Sum-rule bounds on the Van Vleck susceptibility of krypton difluoride

Krypton difluoride, KrF₂, is linear, in the order F–Kr–F along z. It has F–Kr = 1.91 Å. Ĥ is the Coulomb Hamiltonian of 10 electrons (44 more are frozen) in 10 orbitals: 2πg⁴ 4πu⁴ 8σg² of Hartree–Fock (RHF) in aug-cc-pVDZ, and the 5 virtual combinations spanning their coupled response to a magnetic field along x. Its rounded integrals define a finite-basis problem, not the continuum one. Energies are in Eh, with totals counted from E(RHF) = −2950.612 Eh. The Fock levels are 2πg −0.648 (100% on F), 4πu −0.580 (55% on F), 8σg −0.540 (97% on F), v₁ 0.975, v₂ 1.005, v₃ 1.161, v₄ 1.609 and v₅ 1.710. Percentages are uncertified weights of orbitals on sets of like atoms and, below, of vectors in excitations i → a of the RHF determinant (only the largest are listed).

ψ is the lowest of 2528 ¹Ag states (in D₂h). An excited state n, at ω above it, has strength s = |⟨n|L_x|ψ⟩|², with the electrons' angular momentum taken about the centre of nuclear charge. Bound ξ_xx = ½Σs/ω in atomic units, from the sums m_k = Σsωᵏ, which are expectation values in ψ, and a sharp floor under ω. Bounds are rounded outwards. Widths are taken from the printed bounds; other table entries, intermediate steps and diagnostics use unrounded values.

L_x takes ψ into 2428 excited ¹B₃g states, as 29% 2πg → v₃, 22% 2πg → v₄ and 18% 8σg → v₂. The lowest (55% 4πu → v₁) has ω ≥ Δ = 1.218. Both ψ and Δ come from an untimed diagonalization, and are then verified. The sums are m₀ = 93.2014, m₁ = 148.760, m₂ = 245.327 and m₃ = 416.385. Putting every ω at Δ gives Unsöld's ξ_xx ≤ ½m₀/Δ = 46.601/1.218 ≈ 38.3. The mean is a₁ = m₁/m₀ = 1.5961, so by convexity ξ_xx ≥ 46.601/1.5961 ≈ 29.1. With the variance b₁² = m₂/m₀ − a₁² ≈ 0.0846, the worst case is a 2×2 matrix with elements a₁, b₁ and a* that has one level at Δ. That needs a* = 1.218 + 0.0846/(1.5961 − 1.218) ≈ 1.442, so ξ_xx ≤ 46.601/(1.5961 − 0.0846/1.442) ≈ 30.4. From m₃ the true element is a₂ ≈ 1.550, and 46.601/(1.5961 − 0.0846/1.550) ≈ 30.230 is a lower bound again. In general the sums through m_2k fix k Lanczos steps, and ξ_xx = ½m₀/(a₁ − b₁²/(a₂ − b₂²/…)). As the derivatives of 1/ω alternate in sign, this is too low when cut off after a_k (Gauss), and too high when closed by the a* that puts a pole at Δ (Radau):
k | a_k | b_k | a* | ξ_xx ≥ | ≤ | width/middle
1 | 1.596 | 0.2909 | 1.442 | 29.1 | 30.4 | 4.4%
2 | 1.550 | 0.2169 | 1.654 | 30.230 | 30.251 | 0.069%
3 | 3.182 | 1.033 | 1.916 | 30.2410 | 30.2433 | 0.0076%

The 3 steps take 13 ms. At k = 2, Gauss puts the rounded strengths 42.89 at 1.281 and 50.31 at 1.865, and Radau 30.00 at 1.218, 34.69 at 1.633 and 28.51 at 1.949. The uncertified spectrum's main lines are 32.8 at 1.258 (63% 8σg → v₂), 9.04 at 1.551 (85% 2πg → v₃) and 47.5 at 1.867 (59% 2πg → v₄). Radau's pole at Δ gives 41% of its bound, but the real level only 5.1% of ξ_xx. The upper side has 41% of the unrounded slack.

For comparison, coupled Hartree–Fock with all electrons and all of aug-cc-pVDZ gives ξ_xx = 47.5 (uncertified).

Changing F–Kr from 1.91 Å, with new orbitals:
F–Kr | Δ | m₀ | a₁ | b₁ | ξ_xx at k = 1 | at k = 3
1.70 Å | 0.983 | 68.32 | 1.493 | 0.321 | [22.8, 24.3] | [24.141, 24.152]
2.20 Å | 1.287 | 135.9 | 1.698 | 0.281 | [40.0, 41.4] | [41.2169, 41.2191]

So ξ_xx rises at each step from 1.70 Å to 2.20 Å.